An electron in a nanocrystal of tetrahedral symmetry with 20 facets

In nm, the crystal is cut out by x + y ≤ 5, x + y − z ≤ 7 and x + y + z ≤ 6, with their images under permutations of x, y and z and changes of two signs. Bound the lowest eigenvalue λ of the continuum −∇² with hard walls, and the confinement energy 38.1λ/m meV for an effective mass of m = 0.1 electron masses.

Bounds are rounded outwards (lower ones down, upper ones up). Gaps, percentages and energies in meV come from the printed bounds.

facet | copies | corners | area | distance from (0, 0, 0) | copies×area/distance
x + y = 5 | 12 | (3, 2, −2), (2, 3, −2), (0, 5, 0), (1, 4, 1), (4, 1, 1), (5, 0, 0) | 10√2 | 5√2/2 | 48
x + y − z = 7 | 4 | (2, 2, −3), (2, 3, −2), (3, 2, −2) | √3/2 | 7√3/3 | 6/7
x + y + z = 6 | 4 | (4, 1, 1), (1, 4, 1), (1, 1, 4) | 9√3/2 | 2√3 | 9

The volume is 200 + 14/3 + 36 = 722/3, and a ball of that volume has a lower level (Faber–Krahn), so λ ≥ 0.6628. A trial state that is constant on scaled copies of the surface gives λ ≤ π²Σ(area/distance)/(3×volume) ≈ π²×57.857/(3×240.67), at most 0.7909.

The section at height z or −z has the area S = 50 − 4z² for 0 ≤ z ≤ 1, 59 − 12z − z² for 1 ≤ z ≤ 2, 75 − 26z + 2z² for 2 ≤ z ≤ 3, 84 − 32z + 3z² for 3 ≤ z ≤ 4 and 100 − 40z + 4z² for 4 ≤ z ≤ 5. By Faber–Krahn in the plane it costs at least V = (2.4048255…)²π/S, so the lowest level of −f″ + Vf is a lower bound. With each slab's least V, integrate −f″ + Vf = 0.601f downwards from f(5) = 0:

down to z | largest S | V ≥ | −f′/f
4.75 | 0.2500 | 72.6 | 8.73
4.5 | 1.000 | 18.1 | 4.56
4.25 | 2.250 | 8.07 | 3.11
4 | 4.000 | 4.54 | 2.34
3.75 | 6.188 | 2.93 | 1.86
3.5 | 8.750 | 2.07 | 1.53
3.25 | 11.69 | 1.55 | 1.28
3 | 15.00 | 1.21 | 1.09
2.75 | 18.63 | 0.975 | 0.929
2.5 | 22.50 | 0.807 | 0.796
2.25 | 26.63 | 0.682 | 0.681
2 | 31.00 | 0.586 | 0.579
1.75 | 34.938 | 0.520 | 0.488
1.5 | 38.75 | 0.468 | 0.405
1.25 | 42.44 | 0.428 | 0.328
1 | 46.00 | 0.394 | 0.255
0.75 | 47.75 | 0.380 | 0.188
0.5 | 49.00 | 0.370 | 0.124
0.25 | 49.75 | 0.365 | 0.063
0 | 50.00 | 0.363 | 0.0027

With no node and f still growing at the middle, λ ≥ 0.601. Among states even under x ↔ y and x ↔ −y, Liu's Crouzeix–Raviart bound (12192 faces) puts the first two levels above 0.646 and 1.22. Given the second, Lehmann–Goerisch turns each Ritz upper bound into a lower one, here with polynomials on 74 tetrahedra:

degree | functions | lower | upper | gap/upper | time
2 | 94 | 0.674 | 0.714 | 5.6% | 20 ms
3 | 320 | 0.6952 | 0.6968 | 0.23% | 30 ms
4 | 764 | 0.69599 | 0.69630 | 0.045% | 70 ms
6 | 2602 | 0.696158 | 0.696203 | 0.0065% | 0.4 s

With 0.696158 ≤ λ ≤ 0.696203, the energy is 265.236 to 265.254 meV, of which Faber–Krahn proves 95% and the slices 86%. The lowest level that is odd under x ↔ y lies in [1.4132, 1.4148], by the same method, so it is 273.17 to 273.81 meV higher.